Frustrating spins 1 on a centred wheel with 6 spokes

All 7 sites have spin s = 1. H = Σ J Sᵢ·Sⱼ over 12 bonds:
J = 2 on 1–2, 1–6, 2–3, 3–4, 4–5, 5–6
J = 1 on 2–7, 4–7, 6–7
J = x on 1–7, 3–7, 5–7
As x rises from 0, bound the first point x* at which the ground state's total spin changes.

Bounds are rounded outwards (lower ones down, upper ones up), and the intercepts and slopes of the states' lines are rounded up. Percentages come from the printed bounds.

Write H = A + xB. For x ≤ 0, Lieb–Mattis applies to the sublattices {1,3,5,7} and {2,4,6}, of spins 4×1 = 4 and 3×1 = 3, so S = 1. Let E be the lowest energy with S = 1, and F that of the other 7 sectors. Certified diagonalization (<0.1 s) gives, at x = 0:
S | multiplets | energy ≥ | slope ⟨B⟩ ≤
0 | 36 | −16.795 | −0.998
1 | 91 | −19.820 | 2.866
2 | 105 | −17.230 | 2.831
3 | 84 | −13.327 | 2.808
4 | 49 | −8.097 | 2.828
The 3 sectors left out have energy ≥ −1.607.

Split B into solvable pieces, with S(…) summing spins:
  S₇·S(1,3,5) ≥ −1×(3 + 1) = −4
So B ≥ −4. By Weyl, F ≥ −17.23 − 4x while E's state at x = 0 gives E ≤ −19.819 + 2.866x, so x* ≥ 2.589/6.866 ≥ 0.377.

E and F are concave, so they lie above their chords and below their states' lines ⟨A⟩ + x⟨B⟩. The spin holds while one of E's lines is under F's chords, and has changed once one of F's lines is under E's chords. A coarse scan first finds the spin changed at x = 1, so start there.
x = 1: E ≥ −17.235 with line −17.234 + 0.001x, and F ≥ −17.794 (S = 0) with line −16.793 − 0.999x.
  −19.819 + 2.866x minus F's chord is −2.589 at 0 and 0.841 at 1, so x* ≥ 1×2.589/3.43 ≥ 0.754.
  −16.793 − 0.999x minus E's chord is 3.027 at 0 and −0.557 at 1, so x* ≤ 1×3.027/3.584 ≤ 0.845.
x = 0.8: E ≥ −17.592 with line −19.603 + 2.515x, and F ≥ −17.594 (S = 0) with line −16.793 − 0.999x.
  −19.603 + 2.515x minus F's chord is −2.373 at 0 and 0.003 at 0.8, so x* ≥ 0.8×2.373/2.376 ≥ 0.7989.
  −16.793 − 0.999x minus E's chord is 3.027 at 0 and −0.0002 at 0.8, so x* ≤ 0.8×3.027/3.0272 ≤ 0.8000.

So 0.7989 ≤ x* ≤ 0.8000. The width is 0.14% of the lower end, and Weyl's bound reached 47% of that end. To first order in x, S = 0 would cross at (−16.795 + 19.82)/(2.866 + 0.998) ≈ 0.783. Classical spins start to cant near 0.800. Further diagonalization finds a ground state with S = 0 at x = 0.802 and 1; S = 1 at x = 1.5, 2, 3, 5 and 10.